An electron in an island with two mirror planes and 8 facets

In nm, the crystal is cut out by z ≥ 0, y ≤ 3, z ≤ 4 and x + y + z ≤ 8, with their images under sign changes of x and y. Bound the lowest eigenvalue λ of the continuum −∇² with hard walls, and the confinement energy 38.1λ/m meV for an effective mass of m = 0.1 electron masses.

Bounds are rounded outwards (lower ones down, upper ones up). Gaps, percentages and energies in meV come from the printed bounds.

facet | copies | corners | area | distance from (0, 0, 5/2) | copies×area/distance
z = 0 | 1 | (−5, −3, 0), (5, −3, 0), (8, 0, 0), (5, 3, 0), (−5, 3, 0), (−8, 0, 0) | 78 | 5/2 | 156/5
y = 3 | 2 | (−5, 3, 0), (−1, 3, 4), (1, 3, 4), (5, 3, 0) | 24 | 3 | 16
z = 4 | 1 | (−1, −3, 4), (1, −3, 4), (4, 0, 4), (1, 3, 4), (−1, 3, 4), (−4, 0, 4) | 30 | 3/2 | 20
x + y + z = 8 | 4 | (8, 0, 0), (5, 3, 0), (1, 3, 4), (4, 0, 4) | 12√3 | 11√3/6 | 288/11

The volume is 65 + 48 + 15 + 88 = 216, and a ball of that volume has a lower level (Faber–Krahn), so λ ≥ 0.7123. A trial state that is constant on scaled copies of the surface gives λ ≤ π²Σ(area/distance)/(3×volume) ≈ π²×93.382/(3×216.00), at most 1.423.

The section at height z has the area S = 78 − 12z for 0 ≤ z ≤ 4. By Faber–Krahn in the plane it costs at least V = (2.4048255…)²π/S, so the lowest level of −f″ + Vf is a lower bound. With each slab's least V, integrate −f″ + Vf = 0.949f downwards from f(4) = 0:

down to z | largest S | V ≥ | −f′/f
3.75 | 33.00 | 0.550 | 3.97
3.5 | 36.00 | 0.504 | 1.93
3.25 | 39.00 | 0.465 | 1.21
3 | 42.00 | 0.432 | 0.829
2.75 | 45.00 | 0.403 | 0.571
2.5 | 48.00 | 0.378 | 0.373
2.25 | 51.00 | 0.356 | 0.203
2 | 54.00 | 0.336 | 0.046
1.75 | 57.00 | 0.318 | −0.113
1.5 | 60.00 | 0.302 | −0.285
1.25 | 63.00 | 0.288 | −0.488
1 | 66.00 | 0.275 | −0.751
0.75 | 69.00 | 0.263 | −1.14
0.5 | 72.00 | 0.252 | −1.86
0.25 | 75.00 | 0.242 | −3.86
0 | 78.00 | 0.232 | −201

With no node, λ ≥ 0.949. Among states even under x → −x and y → −y, Liu's Crouzeix–Raviart bound (10351 faces) puts the first two levels above 0.936 and 1.64. Given the second, Lehmann–Goerisch turns each Ritz upper bound into a lower one, here with polynomials on 73 tetrahedra:

degree | functions | lower | upper | gap/upper | time
2 | 83 | 0.96 | 1.09 | 12% | 20 ms
3 | 295 | 1.0383 | 1.0397 | 0.13% | 40 ms
4 | 718 | 1.03901 | 1.03929 | 0.027% | 0.1 s
6 | 2489 | 1.039183 | 1.039197 | 0.0013% | 0.4 s

With 1.039183 ≤ λ ≤ 1.039197, the energy is 395.928 to 395.935 meV, of which Faber–Krahn proves 69% and the slices 91%. The lowest level that is odd under x → −x lies in [1.44015, 1.44066], by the same method, so it is 152.76 to 152.97 meV higher. The lowest level that is odd under y → −y lies in [1.9031, 1.9096], by the same method, so it is 329.1 to 331.7 meV higher.